Lattice gas on the 1/5-depleted square lattice, with V₁, V₁′, V₂′ and W

The infinite 1/5-depleted square lattice consists of the integer points (x, y) with x + 2y not divisible by 5, with metric R² = x² + y². Each site has an occupation n = 0 or 1, and H = Σ V nᵢnⱼ + Σ W nᵢnⱼnₖ, counting each pair once, with couplings labelled by symmetry class. W acts on every image of the right triangle (1,0), (0,1), (1,1) (1 per site).

class | R² | example | pairs per site
1 | 1 | (1,0) to (2,0) | 1
1′ | 1 | (0,1) to (1,1) | 1/2
2′ | 2 | (1,0) to (2,1), ends share 2 class-1 neighbours | 1/2

Bound the least energy per site E₀ at each density θ from 0 to 1, for (V₁, V₁′, V₂′, W) = (12, 8, 6, 3), (4, 3, 1, −1), (20, −15, 3, 3), (20, −4, 11, 3) and (10, 3, 11, 5).

With spatial averages θ = ⟨n⟩, P = ⟨nᵢnⱼ⟩ and T = ⟨nᵢnⱼnₖ⟩, the energy per site is E = V₁P₁ + (1/2)V₁′P₁′ + (1/2)V₂′P₂′ + WT. An inequality that holds in every state of a small cluster can be averaged over all the cluster's symmetry images. That makes it a linear constraint on these moments in any configuration, periodic or not. Below, a, b, c, … are the values on a cluster's sites, in order, and brackets give the classes of their pairs. Coexisting domains of two structures attain the chord between their points (θ, E). Kanamori's method proves a chord to be E₀ by writing E minus the chord as a sum of nonnegative terms.

For (12, 8, 6, 3), E = 12P₁ + 4P₁′ + 3P₂′ + 3T. A search of periodic cells suggests these structures, with moments (θ, P₁, P₁′, P₂′, T):
I: the empty lattice; (0, 0, 0, 0, 0); E = 0
II: particles only where 2x − y ≡ 3 mod 5 (4-site cell); (1/4, 0, 0, 0, 0); E = 0
III: particles only where x + y ≡ 0 mod 2 (8-site cell); (1/2, 0, 0, 1/2, 0); E = 3/2
IV: vacancies only where 2x − y ≡ 1, 4, 8, 12 mod 15 (12-site cell); (2/3, 1/3, 1/3, 1/2, 0); E = 41/6
V: vacancies only where 2x − y ≡ 4 mod 5 (4-site cell); (3/4, 1/2, 1/2, 1/2, 1/4); E = 41/4
VI: the full lattice; (1, 1, 1, 1, 1); E = 22

Chord I–II is exact, as E = 12P₁ + 4P₁′ + 3P₂′ + 3T ≥ 0.
On the square a (1,0), b (2,0), c (1,1), d (2,1) [ab, ac, bd, cd in class 1; ad, bc in 2′], the integer N = a+b+c+d has ⟨N⟩ = 4θ and ⟨N²⟩ = 4θ + 8P₁ + 4P₂′, so (N−1)(N−2) ≥ 0 gives L₁ = 1 − 4θ + 4P₁ + 2P₂′ ≥ 0.
Chord II–III is exact, as E − (6θ − 3/2) = (3/2)L₁ + 6P₁ + 4P₁′ + 3T ≥ 0.
On (0,1), (1,1) [in class 1′], L₂ = ⟨(1−a)(1−b)⟩ = 1 − 2θ + P₁′ ≥ 0.
On (1,0), (2,0) [in class 1], L₃ = ⟨(1−a)(1−b)⟩ = 1 − 2θ + P₁ ≥ 0.
On the sites of L₁, N = a+b+c+d has ⟨N⟩ = 4θ and ⟨N²⟩ = 4θ + 8P₁ + 4P₂′, so (N−2)(N−3) ≥ 0 gives L₄ = 3 − 8θ + 4P₁ + 2P₂′ ≥ 0.
Chord III–IV is exact, as E − (32θ − 29/2) = 4L₂ + 6L₃ + (3/2)L₄ + 3T ≥ 0.
On the right triangle a (1,0), b (0,1), c (1,1) [ac in 1; bc in 1′; abc in T], L₅ = ⟨c(1−a)(1−b)⟩ = θ − P₁ − P₁′ + T ≥ 0.
Chord IV–V is exact, as E − (41θ − 41/2) = 7L₂ + 9L₃ + (3/2)L₄ + 3L₅ ≥ 0.
On (1,0), (2,1) [in class 2′], L₆ = ⟨(1−a)(1−b)⟩ = 1 − 2θ + P₂′ ≥ 0.
Chord V–VI is exact, as E − (47θ − 25) = 7L₂ + 15L₃ + 3L₅ + 3L₆ ≥ 0.

So at chemical potential μ the ground state has θ = 1/4 for 0 < μ < 6, θ = 1/2 for 6 < μ < 32, θ = 2/3 for 32 < μ < 41 and θ = 3/4 for 41 < μ < 47. A linear program at fixed θ also bounds E₀, starting from the range that the one-site moment leaves each term alone (Fréchet's inequalities). The table gives its bound at the θ of II, III, IV and V as larger clusters are admitted, and the worst gap there, relative to the 29/8 by which III beats a random arrangement with the same θ, which has E = 41/8.

θ | 1/4 | 1/2 | 2/3 | 3/4 | gap
each term alone (Fréchet) | 0 | 0 | 19/3 | 41/4 | 41%
plus L on ≤ 3 sites | 0 | 0 | 19/3 | 41/4 | 41%
plus L on ≤ 4 sites | 0 | 3/2 | 41/6 | 41/4 | 0

For (4, 3, 1, −1), E = 4P₁ + (3/2)P₁′ + (1/2)P₂′ − T. The candidates are:
I: θ = 0, E = 0
II: θ = 1/4, E = 0
III: θ = 1/2, E = 1/4
VII: vacancies only at (0,−1), (−1,0), (1,0), (0,1), with periods (4,−2), (2,4) (16-site cell); (3/4, 1/2, 1/2, 1/2, 1/2); E = 5/2
VI: θ = 1, E = 5

On (1,0), (0,1), (1,1) [ac in class 1; abc in T], L₇ = ⟨ac(1−b)⟩ = P₁ − T ≥ 0.
Chord I–II is exact, as E = L₇ + 3P₁ + (3/2)P₁′ + (1/2)P₂′ ≥ 0.
Chord II–III is exact, as E − (θ − 1/4) = (1/4)L₁ + L₇ + 2P₁ + (3/2)P₁′ ≥ 0.
Chord III–VII is exact, as E − (9θ − 17/4) = (3/2)L₂ + 2L₃ + (1/4)L₄ + L₇ ≥ 0.
Chord VII–VI is exact, as E − (10θ − 5) = (3/2)L₂ + 3L₃ + (1/2)L₆ + L₇ ≥ 0.
So θ = 1/4 for 0 < μ < 1, θ = 1/2 for 1 < μ < 9 and θ = 3/4 for 9 < μ < 10. At θ = 1/2 the linear program's bound, with Fréchet's inequalities always kept, drops from 1/4 to −1/4 without L₇. No other single L matters there.

For (20, −15, 3, 3), E = 20P₁ − (15/2)P₁′ + (3/2)P₂′ + 3T. The candidates are:
I: θ = 0, E = 0
VIII: particles only where 3x + y ≡ 2, 3 mod 10 (8-site cell); (1/4, 0, 1/4, 0, 0); E = −15/8
IX: particles only where 2x − y ≡ 2, 3 mod 5 (4-site cell); (1/2, 0, 1/2, 1/2, 0); E = −3
X: vacancies only where 3x + y ≡ 2, 3 mod 10 (8-site cell); (3/4, 1/2, 3/4, 1/2, 1/2); E = 53/8
VI: θ = 1, E = 17

Chord I–VIII is exact, as E + (15/2)θ = (15/2)L₅ + (9/2)L₇ + 23P₁ + (3/2)P₂′ ≥ 0.
Chord VIII–IX is exact, as E − (−(9/2)θ − 3/4) = (3/4)L₁ + (15/2)L₅ + (9/2)L₇ + 20P₁ ≥ 0.
Chord IX–X is exact, as E − ((77/2)θ − 89/4) = 20L₃ + (3/4)L₄ + (15/2)L₅ + (9/2)L₇ ≥ 0.
Chord X–VI is exact, as E − ((83/2)θ − 49/2) = 23L₃ + (15/2)L₅ + (3/2)L₆ + (9/2)L₇ ≥ 0.
So θ = 1/4 for −15/2 < μ < −9/2, θ = 1/2 for −9/2 < μ < 77/2 and θ = 3/4 for 77/2 < μ < 83/2.

For (20, −4, 11, 3), E = 20P₁ − 2P₁′ + (11/2)P₂′ + 3T. The candidates are:
I: θ = 0, E = 0
VIII: θ = 1/4, E = −1/2
IX: θ = 1/2, E = 7/4
IV: θ = 2/3, E = 35/4
V: θ = 3/4, E = 25/2
VI: θ = 1, E = 53/2

Chord I–VIII is exact, as E + 2θ = 2L₅ + 22P₁ + (11/2)P₂′ + T ≥ 0.
Chord VIII–IX is exact, as E − (9θ − 11/4) = (11/4)L₁ + 2L₅ + 11P₁ + T ≥ 0.
Chord IX–IV is exact, as E − (42θ − 77/4) = 11L₃ + (11/4)L₄ + 2L₅ + T ≥ 0.
Chord IV–V is exact, as E − (45θ − 85/4) = L₂ + 12L₃ + (11/4)L₄ + 3L₅ ≥ 0.
Chord V–VI is exact, as E − (56θ − 59/2) = L₂ + 23L₃ + 3L₅ + (11/2)L₆ ≥ 0.
So θ = 1/4 for −2 < μ < 9, θ = 1/2 for 9 < μ < 42, θ = 2/3 for 42 < μ < 45 and θ = 3/4 for 45 < μ < 56.

For (10, 3, 11, 5), E = 10P₁ + (3/2)P₁′ + (11/2)P₂′ + 5T. The candidates are:
I: θ = 0, E = 0
II: θ = 1/4, E = 0
XI: particles only where 2x − y ≡ 3, 4 mod 5 (4-site cell); (1/2, 1/4, 0, 0, 0); E = 5/2
XII: vacancies only where 2x − y ≡ 1, 3, 7 mod 10 (8-site cell); (5/8, 3/8, 1/4, 1/4, 0); E = 11/2
IV: θ = 2/3, E = 79/12
V: θ = 3/4, E = 39/4
VI: θ = 1, E = 22

Chord I–II is exact, as E = 10P₁ + (3/2)P₁′ + (11/2)P₂′ + 5T ≥ 0.
Chord II–XI is exact, as E − (10θ − 5/2) = (5/2)L₁ + (3/2)P₁′ + (1/2)P₂′ + 5T ≥ 0.
Chord XI–XII is exact, as E − (24θ − 19/2) = (3/2)L₂ + (5/2)L₄ + (1/2)L₆ + 5T ≥ 0.
Chord XII–IV is exact, as E − (26θ − 43/4) = (5/2)L₂ + (11/4)L₄ + L₅ + 4T ≥ 0.
Chord IV–V is exact, as E − (38θ − 75/4) = (13/2)L₂ + 4L₃ + (11/4)L₄ + 5L₅ ≥ 0.
Chord V–VI is exact, as E − (49θ − 27) = (13/2)L₂ + 15L₃ + 5L₅ + (11/2)L₆ ≥ 0.
So θ = 1/4 for 0 < μ < 10, θ = 1/2 for 10 < μ < 24, θ = 5/8 for 24 < μ < 26, θ = 2/3 for 26 < μ < 38 and θ = 3/4 for 38 < μ < 49. At θ = 2/3 the linear program's bound drops from 79/12 to 17/3 without L₄ and 13/2 without L₅. No other single L matters there.

The searches whose results were kept took 0.2 s.